A lower bound worked in full for HMgBH with B–H1 at 1.5 Å, (3e, 4o)

The model geometry is linear, with these bond lengths in Å: Mg–B 2.21; B–H1 1.21; Mg–H2 1.70. From there B–H1 is set to 1.5 Å, the pieces moving rigidly. H is the Coulomb Hamiltonian of 3 electrons in the 4 natural orbitals of a ²B₁ CASSCF/cc-pVDZ solution, with 8 inner orbitals (6 a₁, 1 b₁, 1 b₂) kept full.

Orbitals (C2v labels; main atomic weights; outer means beyond the valence shells):
1 (a₁): σ(B–H1); H1 1s 50%, B 2p 35%
2 (b₁): B 2pπ
3 (a₁): σ*(B–H1); H1 1s 49%, B 2p 31%
4 (b₂): partly outer π

With E_pq = Σ_σ a†_pσ a_qσ, and leaving out the constant energy of the nuclei and inner orbitals, H = Σ h_pq E_pq + ½ Σ (pq|rs)(E_pq E_rs − δ_qr E_ps). The integrals below, rounded to whole millihartrees (mEh), define this finite model, whose lower bounds say nothing about the continuum. Those not related to them by permutation symmetry are zero.
h₁₁ = −1343, h₂₂ = −904, h₃₃ = −852, h₄₄ = −601, h₁₃ = −18
(11|11) = 551, (22|22) = 382, (33|33) = 569, (44|44) = 506, (11|22) = 325, (11|33) = 540, (11|44) = 501, (22|33) = 342, (22|44) = 330, (33|44) = 488
(12|12) = 20, (13|13) = 147, (14|14) = 89, (23|23) = 20, (24|24) = 9, (34|34) = 41
(11|13) = −42, (12|23) = 18, (13|22) = 69, (13|33) = −46, (13|44) = −8, (14|34) = 6

Enclose its lowest doublet energy E by a trial state and a certificate short enough to check.

Energy bounds are rounded outwards (lower ones down, upper ones up), and floors on eigenvalues and the certificate's constant are rounded down. Gaps come from the printed energies.

The determinant Φ with occupations |2100⟩ has E₀ = 2h₁₁ + h₂₂ + (11|11) + 2(11|22) − (12|12) = −2409. These orthogonal functions have its spin:
E₃₁²Φ/2, with coupling to Φ (13|13) = 147, lies −2h₁₁ + 2h₃₃ − (11|11) + (33|33) − 2(11|22) + 2(22|33) + (12|12) − (23|23) = 1034 above it
E₄₁²Φ/2, with coupling to Φ (14|14) = 89, lies −2h₁₁ + 2h₄₄ − (11|11) + (44|44) − 2(11|22) + 2(22|44) + (12|12) − (24|24) = 1460 above it
E₃₂E₂₁Φ, with squared norm 2 and coupling to Φ h₁₃ + (11|13) + (12|23) + (13|22) = 27
On Φ and these, H − E₀ has the lower triangle [0; 147, 1034; 89, 41, 1460; 27, −31, 6, 907]. The coefficients 1, −0.14, −0.06, −0.03 give E ≤ −2409 − 26.6713/1.025 ≤ −2435.02. Full CI, which is numerically exact, gives E ≤ −2435.558, so the correlation energy E₀ − E is 26.558 mEh.

On 3 electrons, H is a sum over pairs of K = (h + h′)/2 + v, where h and h′ act on the pair's two electrons and v is their repulsion. A doublet has on average 1.5 singlet and 1.5 triplet pairs. Each costs at least K's lowest eigenvalue for its spin (the D condition). The normalized pair 11 has 2×(−1343)/2 + 551 = −792.0, and 12 has (−1343 − 904)/2 + 325 ± 20. Here are K's blocks, as rounded lower triangles, each with a floor on its eigenvalues that was proved by exact elimination.
Singlet 11, 13, 22, 33, 44: [−792.0; −72.1, −410.5; 20.0, 25.5, −522.0; 147.0, −77.8, 20.0, −283.0; 89.0, 8.5, 9.0, 41.0, −95.0] ≥ −846.3
Singlet 12, 23: [−778.5; 78.0, −516.0] ≥ −800.0
Singlet 14, 34: [−382.0; −11.0, −197.5] ≥ −382.7
Singlet 24: −413.5
Triplet 12, 23: [−818.5; −42.0, −556.0] ≥ −825.1
Triplet 13: −704.5
Triplet 14, 34: [−560.0; −23.0, −279.5] ≥ −561.9
Triplet 24: −431.5
So E ≥ −1.5×846.3 − 1.5×825.1 = −2507.1, a gap of 269% of the correlation energy.

Holes give the Q condition. The full shell has the Fock elements F₁₁ = −1343 + 551 + 2×325 − 20 + 2×540 − 147 + 2×501 − 89 = 1684, F₂₂ = −904 + 382 + 2×325 − 20 + 2×342 − 20 + 2×330 − 9 = 1423, F₃₃ = −852 + 569 + 2×540 − 147 + 2×342 − 20 + 2×488 − 41 = 2249, F₄₄ = −601 + 506 + 2×501 − 89 + 2×330 − 9 + 2×488 − 41 = 2404 and F₁₃ = −8, and the energy tr(h + F) = 4060. Its 5 holes have −F for h and the same repulsion, and form 4 singlet and 6 triplet pairs.
Singlet 11, 13, 22, 33, 44: [−291.0; −56.6, −296.3; 20.0, 25.5, −329.5; 147.0, −62.2, 20.0, −555.5; 89.0, 8.5, 9.0, 41.0, −696.0] ≥ −717.1
Singlet 12, 23: [−431.8; 89.0, −556.0] ≥ −602.5
Singlet 14: −432.0
Singlet 24: at least −617.8
Singlet 34: at least −634.3
Triplet 12, 23: [−471.8; −53.0, −596.0] ≥ −615.6
Triplet 13: at least −590.3
Triplet 14, 34: [−610.0; −12.0, −716.3] ≥ −717.7
Triplet 24: at least −635.8
So E ≥ 4060 − 4×717.1 − 6×717.7 = −3114.6, a gap of 2557%.

Subtracting squares first does better. Let γ_pq = ⟨E_pq⟩ and Γ_pq,rs = Σ_στ ⟨a†_pσ a†_qτ a_sτ a_rσ⟩ = Γ_qp,sr = Γ_rs,pq in a real state, so that ⟨H⟩ = Σ h_pq γ_pq + ½ Σ (pr|qs) Γ_pq,rs. ‖B‖² is ⟨B†B⟩ summed over any spin components, P†_pq = a†_p↑a†_q↓ + a†_q↑a†_p↓ (one term if p = q), and σ_pq = a†_p σ a_q with Pauli's matrices.
s₁ = ‖σ₁₃ + 0.25σ₁₁ − 0.14σ₃₁ − 0.07σ₂₂‖² = 0.2463γ₁₁ + 0.0147γ₂₂ + 3γ₃₃ + 1.5γ₁₃ − 0.1875Γ₁₁,₁₁ + 0.035Γ₁₂,₁₂ + 0.07Γ₁₂,₂₁ − 2.0392Γ₁₃,₁₃ − 1.0196Γ₁₃,₃₁ − 0.0147Γ₂₂,₂₂ − 1.29Γ₁₁,₁₃ + 0.84Γ₁₁,₃₃ + 0.2408Γ₁₂,₂₃ + 0.1204Γ₁₂,₃₂
s₂ = ‖P†₁₁ + 0.28P†₂₂ + 0.14P†₃₃ + 0.06P†₄₄‖² = 1.1016 − γ₁₁ − 0.0784γ₂₂ − 0.0196γ₃₃ − 0.0036γ₄₄ + 0.5Γ₁₁,₁₁ + 0.0392Γ₂₂,₂₂ + 0.0098Γ₃₃,₃₃ + 0.0018Γ₄₄,₄₄ + 0.28Γ₁₁,₂₂ + 0.14Γ₁₁,₃₃ + 0.06Γ₁₁,₄₄ + 0.0392Γ₂₂,₃₃ + 0.0168Γ₂₂,₄₄ + 0.0084Γ₃₃,₄₄
s₃ = ‖σ₄₄ − 0.22σ₃₃‖² = 0.1452γ₃₃ + 3γ₄₄ − 0.1452Γ₃₃,₃₃ + 0.44Γ₃₄,₃₄ + 0.88Γ₃₄,₄₃ − 3Γ₄₄,₄₄
s₄ = ‖σ₁₄ + 0.69σ₃₄ + 0.23σ₄₃ − 0.06σ₄₁‖² = 0.0108γ₁₁ + 0.1587γ₃₃ + 4.4283γ₄₄ − 0.0828γ₁₃ − 2.0072Γ₁₄,₁₄ − 1.0036Γ₁₄,₄₁ − 1.058Γ₃₄,₃₄ − 0.529Γ₃₄,₄₃ + 0.36Γ₁₁,₄₄ − 1.1316Γ₁₃,₄₄ − 2.7048Γ₁₄,₃₄ − 1.3524Γ₁₄,₄₃ − 0.9522Γ₃₃,₄₄
s₅ = ‖σ₃₃ + 0.22σ₄₄‖² = 3γ₃₃ + 0.1452γ₄₄ − 3Γ₃₃,₃₃ − 0.44Γ₃₄,₃₄ − 0.88Γ₃₄,₄₃ − 0.1452Γ₄₄,₄₄
s₆ = ‖σ₃₄ − 0.77σ₁₄ + 0.36σ₄₃ + 0.05σ₄₁‖² = 0.0075γ₁₁ + 0.3888γ₃₃ + 4.7787γ₄₄ + 0.108γ₁₃ − 1.1908Γ₁₄,₁₄ − 0.5954Γ₁₄,₄₁ − 2.2592Γ₃₄,₃₄ − 1.1296Γ₃₄,₄₃ + 0.231Γ₁₁,₄₄ + 1.3632Γ₁₃,₄₄ + 3.008Γ₁₄,₃₄ + 1.504Γ₁₄,₄₃ − 2.16Γ₃₃,₄₄

In ⟨H⟩ − 139s₁ − 57s₂ − 86.8s₃ − 98s₄ − 11.3s₅ − 0.2s₆, these coefficients change:
constant: −1.1016×57 ≥ −62.8
γ₁₁: −1343 − 0.2463×139 + 57 − 0.0108×98 − 0.0075×0.2 ≈ −1321.3
γ₂₂: −904 − 0.0147×139 + 0.0784×57 ≈ −901.57
γ₃₃: −852 − 3×139 + 0.0196×57 − 0.1452×86.8 − 0.1587×98 − 3×11.3 − 0.3888×0.2 ≈ −1330.02
γ₄₄: −601 + 0.0036×57 − 3×86.8 − 4.4283×98 − 0.1452×11.3 − 4.7787×0.2 ≈ −1297.76
γ₁₃: −36 − 1.5×139 + 0.0828×98 − 0.108×0.2 ≈ −236.41
Γ₁₁,₁₁: 275.5 + 0.1875×139 − 0.5×57 ≈ 273.06
Γ₁₂,₁₂: 325 − 0.035×139 ≈ 320.14
Γ₁₂,₂₁: 20 − 0.07×139 = 10.27
Γ₁₃,₁₃: 540 + 2.0392×139 ≈ 823.45
Γ₁₃,₃₁: 147 + 1.0196×139 ≈ 288.72
Γ₁₄,₁₄: 501 + 2.0072×98 + 1.1908×0.2 ≈ 697.94
Γ₁₄,₄₁: 89 + 1.0036×98 + 0.5954×0.2 ≈ 187.47
Γ₂₂,₂₂: 191 + 0.0147×139 − 0.0392×57 ≈ 190.81
Γ₃₃,₃₃: 284.5 − 0.0098×57 + 0.1452×86.8 + 3×11.3 ≈ 330.44
Γ₃₄,₃₄: 488 − 0.44×86.8 + 1.058×98 + 0.44×11.3 + 2.2592×0.2 ≈ 558.92
Γ₃₄,₄₃: 41 − 0.88×86.8 + 0.529×98 + 0.88×11.3 + 1.1296×0.2 ≈ 26.63
Γ₄₄,₄₄: 253 − 0.0018×57 + 3×86.8 + 0.1452×11.3 ≈ 514.94
Γ₁₁,₁₃: −84 + 1.29×139 = 95.31
Γ₁₁,₂₂: 20 − 0.28×57 = 4.04
Γ₁₁,₃₃: 147 − 0.84×139 − 0.14×57 = 22.26
Γ₁₁,₄₄: 89 − 0.06×57 − 0.36×98 − 0.231×0.2 ≈ 50.25
Γ₁₂,₂₃: 36 − 0.2408×139 ≈ 2.53
Γ₁₂,₃₂: 138 − 0.1204×139 ≈ 121.26
Γ₁₃,₄₄: 12 + 1.1316×98 − 1.3632×0.2 ≈ 122.62
Γ₁₄,₃₄: −16 + 2.7048×98 − 3.008×0.2 ≈ 248.47
Γ₁₄,₄₃: 12 + 1.3524×98 − 1.504×0.2 ≈ 144.23
Γ₂₂,₃₃: 20 − 0.0392×57 ≈ 17.77
Γ₂₂,₄₄: 9 − 0.0168×57 ≈ 8.04
Γ₃₃,₄₄: 41 − 0.0084×57 + 0.9522×98 + 2.16×0.2 ≈ 134.27
Sharing each, unrounded, among its equal moments gives new integrals, and a new K.
Singlet 11, 13, 22, 33, 44: [−775.17; −16.19, −213.48; 4.04, 25.46, −519.96; 22.26, −148.64, 17.77, −669.13; 50.25, 86.71, 8.04, 134.27, −267.89] ≥ −781.32
Singlet 12, 23: [−781.03; 2.79, −753.80] ≥ −781.32
Singlet 14, 34: [−424.11; 137.25, −728.35] ≥ −781.12
Singlet 24: at least −760.67
Triplet 12, 23: [−801.57; −0.27, −793.80] ≥ −801.58
Triplet 13: at least −790.94
Triplet 14, 34: [−799.06; −6.98, −781.60] ≥ −801.51
Triplet 24: at least −778.67
So E ≥ −62.8 − 1.5×781.32 − 1.5×801.58 = −2437.15, a gap of 6.0%, and with the short trial state −2437.15 ≤ E ≤ −2435.02.

What each square buys, with the weights optimized afresh each time:
square | E ≥ with those up to it | E ≥ with all but it
s₁ | −2452.2 | −2496.4
s₂ | −2444.1 | −2449.9
s₃ | −2439.9 | −2440.9
s₄ | −2438.1 | −2438.2
s₅ | −2437.1 | −2438.1
s₆ | −2437.1 | −2437.1

A semidefinite program over all squares of aa, a†a† and a†a (DQG) certifies −2436.224 (a gap of 2.5%, in 0.02 s). Adding T1 and T2′, the sums of two squares of cubic operators whose three-electron terms cancel, gives −2435.559 (exact but for rounding).